Young-diagram inequalities for the SU(3) diamond chain with bonds between its nodes

For each n ∈ ℤ, the sites aₙ, bₙ and cₙ have three states (colours), P swaps two sites, and

H = Σₙ [4 [P(aₙ, bₙ) + P(aₙ, cₙ) + P(bₙ, aₙ₊₁) + P(cₙ, aₙ₊₁) + P(bₙ, cₙ)] + 3 P(aₙ, aₙ₊₁)].

Bound the ground-state energy per cell, e, in exact rationals.

Bounds and percentage ranges are rounded outwards (lower ends down, upper ends up), but values after ≈ are rounded to the nearest. The gap and percentages come from the printed bounds.

Averaged over n, let x = ⟨P(aₙ, bₙ) + P(aₙ, cₙ) + P(bₙ, aₙ₊₁) + P(cₙ, aₙ₊₁)⟩/4, y = ⟨P(bₙ, cₙ)⟩ and z = ⟨P(aₙ, aₙ₊₁)⟩, so that e = 16x + 4y + 3z. A block here is two groups of sites, with one coupling inside each and one between them. The sum P(A) of all swaps in a group equals Σ(column − row) over the boxes of its Young diagram, which has at most three rows and is written by row lengths. The swaps across are P(A; B) = P(A ∪ B) − P(A) − P(B), and α⊗β → γ gives the diagrams of A, B and A ∪ B. A block's lowest level, averaged over its images under the lattice's symmetries, is a linear inequality on the means, and a linear program combines these.

Single bonds give x ≥ −1, y ≥ −1 and z ≥ −1, so e ≥ −16 − 4 − 3 = −23. Such blocks of three gain nothing in x, y and z alone.

Blocks of four sites:
- P(a₁, a₂; b₁, c₁) is least for [11]⊗[2] → [211], at −2 + 1 − 1 = −2, tied with [2]⊗[11] → [211] and [2]⊗[2] → [22], so x ≥ −1/2 (the last optimum had −1).
- P(a₁, b₁, c₁, a₂) is least in [211], at −1 − 2 + 1 = −2, so 4x + y + z ≥ −2 (was −6).
Then e = 4x + 3(4x + y + z) + y ≥ −2 − 6 − 1 = −9. An optimal point is x = −1/2, y = −1, z = 1. Such blocks of five or six gain nothing in x, y and z alone.

All two-group blocks of up to six among seven consecutive sites (ordered a₁, b₁, c₁, a₂, …), with 9 unknowns, stay at −9.

From above, take products of antisymmetrized blocks. A swap is −1 inside one, and between blocks its mean is the chance of equal colours. Periods of 1, 2, 3 and 4 cells were searched.
- Single sites, repeated every cell: give colour 1 to a₁, colour 2 to b₁ and colour 3 to c₁. Then x = 0, y = 0 and z = 1, so e ≤ 3.
- Pairs, repeated every two cells: antisymmetrize a₁b₁ in colours {1, 2}, c₁a₂ in colours {1, 3} and b₂c₂ in colours {2, 3}. Then x = (−2×1 + 6×1/4)/8 = −1/16, y = (1/4 − 1)/2 = −3/8 and z = 1/4, so e ≤ −7/4 = −1.75.
- Up to three sites, repeated every cell: antisymmetrize a₁b₁c₁ in a singlet. Then x = (−2×1 + 2×1/3)/4 = −1/3, y = −1 and z = 1/3, so e ≤ −25/3 ≈ −8.3333.

Numerically, weighted clusters of 9 sites certify e ≥ −8.660 (0.7 s for the best cluster tried), and a matrix-product state of bond dimension 32 certifies e ≤ −8.417 (3 s). The gap between the rational bounds −9 and −25/3 is 2/3, about 4.1% of the best upper bound's depth below the infinite-temperature energy of 23/3. By the numerical bounds, the rational lower bound's own error is 51 to 88% of that gap.

The matrix-product state has x = −0.36937, y = −1.00000 and z = 0.49739 (uncertified). Its excess over −9, which includes its own error, is the sum of each inequality's slack times its multiplier:

inequality | slack | multiplier | product
x ≥ −1/2 | 0.13063 | 4 | 0.5225
4x + y + z ≥ −2 | 0.01991 | 3 | 0.0597
y ≥ −1 | 0.00000 | 1 | 0.0000

These products, from the rounded means, add up to 0.5822.

With coupling J on the z bonds, e = 16x + 4y + Jz. The inequalities above give:

J | optimal x, y, z | e ≥
0 to 4 | −1/2, −1, 1 | −12 + J
4 to 16 | 0, −1, −1 | −4 − J